A two-dimensional exciton moving across a magnetic field

An electron and a hole with mass ratio m_h/m_e = 1.5 have pseudomomentum K = 10 across a field B = 10, which puts their guiding centres K/B = 1 apart. In units with reduced mass and Coulomb coupling 1, their relative motion has H = ½(p + A)² + 12(x − 1)² + 12y² − 1/r, with A = (−y, x). Enclose E, the lowest level, in the 2D continuum.

Bounds, including intermediate ones, are rounded outwards (lower ones down, upper ones up), and each ε up to which W ≥ 0 is proved is rounded down. Gaps and percentages come from the printed numbers.

Expanded, H = H₀ − 1/r with H₀ = ½p² + 12.5r² − 24x + L_z + 12. Its normal modes have Ω⁴ − 52Ω² + 576 = 0, or Ω = 4 and 6. So its spectrum starts at E₀ = 5.

By the diamagnetic inequality, 0.335(p + A)² − 1/r ≥ −2/0.67. The rest of H is at least 2.833, so E ≥ −0.153. Giving 0.275p² to the attraction puts its level n = 1/2 at −2/0.55. Then H₀ − 0.275p² has Ω⁴ − 24.5Ω² + 105.0625 = 0, or Ω = 2.354 and 4.354; and a classical minimum of −132/205, so it's at least 2.710. Together, E ≥ −0.927. From above, the trial function e^(−λr) with n, m = 1/2, 0 has ⟨H⟩ = 0.5λ² − 2λ + 12 + 18.75/λ², and λ = 3.2 gives E ≤ 12.552.

To prove E ≥ ε, show that H − ε has no negative eigenvalue. For a share t of the kinetic energy, write H − ε = [t(p² + λ²)/2 − 1/r] + W. The bracket is diagonal in the Sturmians, which are Coulomb functions with the common exponent λ and ⟨1/r⟩ = 1. Its entries are tλn − 1, with n = radial nodes + |m| + ½, so only the first few are negative. If W ≥ 0, then W ≥ WP(PWP)⁻¹PW for any projector P (Aronszajn), and with P on a few Sturmians that leaves a finite matrix. For one function φ, with w = ⟨s, Wφ⟩ on each Sturmian s, the determinant changes sign, so that one negative eigenvalue is lifted, if ⟨φ, Wφ⟩ + Σw²/(tλn − 1) < 0. Sturmians left out of a table have w = 0.

Take t = 0.16, λ = 5 and ε = 2.4. Then H₀ − 0.08p² has Ω⁴ − 44Ω² + 400 = 0, or Ω = 3.58258 and 5.58258; and a classical minimum of −0.096, so it's at least 4.4865. That is at least ε + tλ²/2 = 4.4, so W ≥ 0. For the single Sturmian φ with n, m = 1/2, 0, which L_z annihilates,
  Wφ = [2.1/r − 2.9 + 12.5r² − 24x]φ.
The table has each operator's element between s and φ at λ = 1. By scaling, w is their sum with the weights −2.9/5 = −0.58, 12.5/5³ = 0.1 and −24/5² = −0.96, plus 2.1 for s = φ.
s (n, m) | overlap | r² | x | w | tλn − 1 | w²/(tλn − 1)
1/2, 0 | 1/2 | 3/4 | 0 | 1.885 | −0.6 | −5.922
3/2, 0 | −1/2 | −9/4 | 0 | 0.06500 | 0.2 | 0.02113
3/2, 1 | 0 | 0 | 3√2/8 | −0.5091 | 0.2 | 1.296
3/2, −1 | 0 | 0 | 3√2/8 | −0.5091 | 0.2 | 1.296
5/2, 0 | 0 | 9/4 | 0 | 0.2250 | 1 | 0.05063
5/2, 1 | 0 | 0 | −√6/8 | 0.2939 | 1 | 0.08638
5/2, −1 | 0 | 0 | −√6/8 | 0.2939 | 1 | 0.08638
7/2, 0 | 0 | −3/4 | 0 | −0.07500 | 1.8 | 0.0031
The last column and ⟨φ, Wφ⟩ = 1.885 add up to −1.2 < 0. That lifts the bracket's only negative entry, so E ≥ 2.4.

Now P takes all Sturmians with n ≤ N. The upper bound is Rayleigh–Ritz's in the same shells, with its own λ, and both are checked in interval arithmetic.
N | functions | λ | t | lower | upper | gap/binding | seconds, given λ
1/2 | 1 | 5 | 0.16 | 2.4 | 12.6 | 9.0 | 0.02
3/2 | 4 | 4 | 0.133 | 3.51 | 7.8 | 3.8 | 0.02
5/2 | 9 | 5 | 0.082 | 3.72 | 5.8 | 1.8 | 0.02
9/2 | 25 | 6 | 0.055 | 3.841 | 4.24 | 0.35 | 0.02
13/2 | 49 | 6 | 0.05394 | 3.8632 | 3.931 | 0.060 | 0.06
19/2 | 100 | 8 | 0.03233 | 3.86722 | 3.8703 | 0.0027 | 0.09
27/2 | 196 | 8 | 0.03232 | 3.867573 | 3.867691 | 1.0e-4 | 0.4
39/2 | 400 | 10 | 0.021 | 3.86766623 | 3.86766672 | 4.3e-7 | 0.5
The binding energy obeys 1.13233328 ≤ E₀ − E ≤ 1.13233377, and relative gaps use its lower end. The earlier lower bounds fall short of the best upper one by 355% (diamagnetic inequality), 423% (shared kinetic energy) and 130% (one-function projection).

Keeping only the lowest angular momenta, at N = 27/2 and the same λ, with t searched afresh:
max abs(m) | its weight in ψ at N = 39/2 (uncertified) | lower | upper
0 | 0.2591 | 1.9 | 12.2
1 | 0.3814 | 3.17 | 7.3
2 | 0.2126 | 3.66 | 5.2
3 | 0.0958 | 3.826 | 4.37
4 | 0.0358 | 3.857 | 4.06

At N = 27/2 and λ = 8, a small t leaves more Sturmians with tλn < 1, and a large t makes W ≥ 0 fail sooner:
t | 1/(tλ) | W ≥ 0 is proved up to ε = | lower
0.003 | 41.7 | 4.894 | none found
0.008 | 15.6 | 4.719 | none found
0.02 | 6.25 | 4.299 | 3.8659
0.03232 | 3.87 | 3.867573 | 3.867573
0.064 | 1.95 | 2.755 | 2.75

The best Ritz function's moments (uncertified), with the first trial's in brackets, are ⟨1/r⟩ ≈ 1.23 (6.40), ⟨x²⟩ ≈ 0.977 (0.0732), ⟨y²⟩ ≈ 0.0962 (0.0732), ⟨x⟩ ≈ 0.930 (0) and ⟨L_z⟩ ≈ −0.867 (0).

Varying K/B, which leaves E₀ the same:
K/B | binding at least | at most
0.1 | 4.7416 | 4.7417
0.6 | 2.5958 | 2.5960
1 | 1.1323 | 1.1324
1.3 | 0.8077 | 0.8079

The lowest level of H + gx is concave in g, and its slope is the mean ⟨x⟩. So the chords between lower bounds at ±g and E ≤ 3.86766672 enclose that mean.
g | lower at g | lower at −g | mean ≥ | ≤
7 | 8.95254962 | −3.83462894 | 0.72 | 1.11
0.7 | 4.50568278 | 3.20389724 | 0.911 | 0.949
0.07 | 3.93263983 | 3.80243517 | 0.9281 | 0.9319
The exciton's velocity is dE/dK = 2.4·(1 − ⟨x⟩), so 0.1634 ≤ dE/dK ≤ 0.1726, against 2.4 without the field.